An electron and a repulsive charge in a spherical cavity with a Robin wall: local-energy bounds

In effective atomic units, H = −½∇² + 1/r acts in the 3D continuum region r < 1.5, with ∂ψ/∂r = −ψ at r = 1.5. Bound E, the lowest level with ℓ = 1, from both sides. Levels are counted within that sector.

Bounds, including intermediate ones, are rounded outwards (lower ones down, upper ones up). Gaps and shortfalls come from the printed numbers.

Since 1/r ≥ 2/3, and the lowest level without it is at least 1.953, E ≥ 2.619.

Put r = 1.5x and write the radial function as r f(x). On 0 < x < 1,
  Hf = [−2x f″ − 8f′ + 6f]/(9x).
The boundary condition is f′(1) = −(5/2)f(1). If f > 0 inside, E lies between the extremes of the local energy e = Hf/f (Barta). For e to stay finite, f needs f′(0) = (3/4)f(0) (the cusp).

For f = a₀ + a₁x + a₂x² that means 3a₀ − 4a₁ = 0 and 5a₀ + 7a₁ + 9a₂ = 0, so f = 36 + 27x − 41x². Then e = (982 − 246x)/(324 + 243x − 369x²), which is least near x = 0.47 and greatest at x = 1, so 2.42 ≤ E ≤ 368/99.

Degree 7 allows:
  f = 96 + 72x − 103x² − 68x³ + 36x⁴ + 35x⁵ − 20x⁶ + 2x⁷,
  f′ = 72 − 206x − 204x² + 144x³ + 175x⁴ − 120x⁵ + 14x⁶,
  f″ = −206 − 408x + 432x² + 700x³ − 600x⁴ + 84x⁵,
  9x·Hf = 2492x + 1830x² − 2424x³ − 2584x⁴ + 2370x⁵ − 400x⁶ + 12x⁷,
  e = (2492 + 1830x − 2424x² − 2584x³ + 2370x⁴ − 400x⁵ + 12x⁶)/(864 + 648x − 927x² − 612x³ + 324x⁴ + 315x⁵ − 180x⁶ + 18x⁷).
Expand both polynomials in x^j(1 − x)^(7 − j):
j | numerator | denominator | ratio
0 | 2492 | 864 | 2.8843
1 | 19274 | 6696 | 2.8784
2 | 60888 | 21105 | 2.8850
3 | 99966 | 34713 | 2.8798
4 | 91614 | 31806 | 2.8804
5 | 46748 | 16209 | 2.8841
6 | 12290 | 4275 | 2.8749
7 | 1296 | 450 | 2.8800
The denominators are positive, so f has no other zero and e is a weighted mean of the ratios. Rows 6 and 2, rounded outwards, prove 2.8748 ≤ E ≤ 2.8851. Subdivision sharpens that to 2.8785 ≤ E ≤ 2.8843, with e least near x = 0.93.

The next level in the sector is Δ ≈ 7.06 higher. Polynomials fitted to flatten e about a numerical solution's energy, checked exactly, give:
degree | lower | upper | gap/Δ | seconds
4 | 2.827 | 2.906 | 0.011 | 0.006
6 | 2.8788 | 2.8808 | 2.8e-4 | 0.01
8 | 2.879811 | 2.879833 | 3.1e-6 | 0.01
10 | 2.87982173 | 2.87982189 | 2.3e-8 | 0.02

At E ≈ 2.8798 the eigenfunction's series begins 1 + 0.75x − 1.07x² − 0.718x³ + 0.419x⁴ + 0.264x⁵, and f/96 begins 1 + 0.75x − 1.07x² − 0.708x³ + 0.375x⁴ + 0.365x⁵. The printed f of degree 7 has ⟨r⟩ ≈ 1.159, against 1.159 for the eigenfunction (both uncertified). Its bounds are 8.2e-4 Δ apart, while its mean energy is only 1.6e-8 Δ above E (from unrounded values). The comparison bound falls short of the best upper bound by 0.037 Δ (potential's minimum).

The sector's lowest level of H + g/r is concave in g, with slope ⟨1/r⟩. Local-energy bounds put it above 2.97127 at g = 0.1, above 2.78816 at g = −0.1 and below 2.87983 at g = 0. The two chords give 0.9144 ≤ ⟨1/r⟩ ≤ 0.9167.